A moment hierarchy for spins 1 on a ring of 15

All 15 sites have spin s = 1. H = Σ J Sᵢ·Sⱼ over 15 bonds:
J = 1 on 1–2, 1–15, 2–3, 3–4, 4–5, 5–6, 6–7, 7–8, 8–9, 9–10, 10–11, 11–12, 12–13, 13–14, 14–15
It has 1.4×10⁷ states and 30 site symmetries. Enclose its ground-state energy E₀.

Bounds are rounded outwards (lower ones down, upper ones up), and μ is rounded up. Gaps and percentages come from the printed bounds.

Luttinger–Tisza. The matrix J has det(x − J) = (x + 1)²(x − 2)(x² + x − 1)²(x⁴ − x³ − 4x² + 4x + 1)². Its lowest eigenvalue is about −1.9563 (2-fold), so J + μ ⪰ 0 for μ = 1.957. Then H + ½Σ μSᵢ² is a sum of squares, and E₀ ≥ −½Σ μ s(s+1) = −½(15×1.957×2) ≥ −29.355. With s² instead, unentangled states have ⟨H⟩ ≥ −14.678.

Or split H into solvable pieces and their symmetry images, and add up the minima. S(A) sums the spins on the sites A:
  0.5 S₁·S(2,15) ≥ −0.5×1×(2 + 1) = −1.5 [15 images]
Pairs in several pieces get their full J: 2×0.5 = 1 on 1–2 (and pairs equivalent by symmetry). So E₀ ≥ −15×1.5 = −22.5. Luttinger–Tisza's optimum would make 0.5 S₁·S(2,15) ≈ −1.96, below its minimum.

Singlets on 1–15, 3–4, 5–6, 7–8, 9–10, 11–12, 13–14 give E₀ ≤ −7×2 = −14.

Matrix-product states of spin 0 keeping 10, 30 and 100 multiplets (0.9 s) certify E₀ ≤ −20.984, −20.990 and −20.990. From below, minimize ⟨H⟩ over moments that obey ⟨O†O⟩ ≥ 0 for O in a growing span of operators, and two commutator conditions that any ground state meets. Quadratics are Sᵢ·Sⱼ, Sᵢ×Sⱼ and the symmetric traceless tensors SᵢᵃSⱼᵇ (also with i = j). Gaps are relative to the best trial energy, −20.990:
  the identity and the 15 spins, which is Luttinger–Tisza with the best μ (7 moments, <0.1 s): E₀ ≥ −29.345, gap 40%
  + quadratics on the 15 bonds (40 moments, <0.1 s): E₀ ≥ −21.653, gap 3.2%
  + quadratics on 30 pairs within distance 2 (81 moments, <0.1 s): E₀ ≥ −21.521, gap 2.5%
  + quadratics on all 105 pairs (231 moments, 0.3 s): E₀ ≥ −21.220, gap 1.1%
  + ⟨[H, Sᵢ·Sⱼ×Sₖ]⟩ = 0 (231 moments, 0.3 s): E₀ ≥ −21.213, gap 1.1%
  + ⟨[O†, [H, O]]⟩ ≥ 0 (231 moments, 0.6 s): E₀ ≥ −21.151, gap 0.77%
  + Sᵢ(Sⱼ·Sₖ) and Sᵢ·Sⱼ×Sₖ on connected sites (347 moments, 0.8 s): E₀ ≥ −21.060, gap 0.33%
So −1.4040 ≤ E₀/15 ≤ −1.3993. Entanglement gains at least −14.678 + 20.99 = 6.312, and the enclosure's width, 0.07, is 1.1% of that.

The quadratics gain 8.125 in reaching −21.220. That bound falls to −21.516 (4% of the gain lost) without Sᵢ·Sⱼ, falls to −24.346 (38% of the gain lost) without Sᵢ×Sⱼ and falls to −21.251 (under 1% of the gain lost) without the tensors.

Uncertified mean ⟨Sᵢ·Sⱼ⟩ in the last relaxation (trial state in brackets):
  distance 1: −1.404 (−1.399) on 15 pairs like 1–2
  distance 2: 0.740 (0.732) on 15 pairs like 1–3
  distance 3: −0.548 (−0.538) on 15 pairs like 1–4
  distance 4: 0.368 (0.356) on 15 pairs like 1–5
  distance 5: −0.249 (−0.240) on 15 pairs like 1–6
  distance 6: 0.141 (0.134) on 15 pairs like 1–7
  distance 7: −0.047 (−0.045) on 15 pairs like 1–8
The pieces' gap of 7.2% arises as the trial state's unrounded correlations give 0.5 S₁·S(2,15) ≈ −1.40 against −1.5.

With ⟨H⟩ at most the trial energy, quadratics and commutators certify that in any ground state ⟨Sᵢ·Sⱼ⟩, averaged over the 15 pairs like 1–3, is in [0.675, 0.788], out of [−2, 1]. Likewise S(S+1) ≤ 1.3, so the total spin is 0.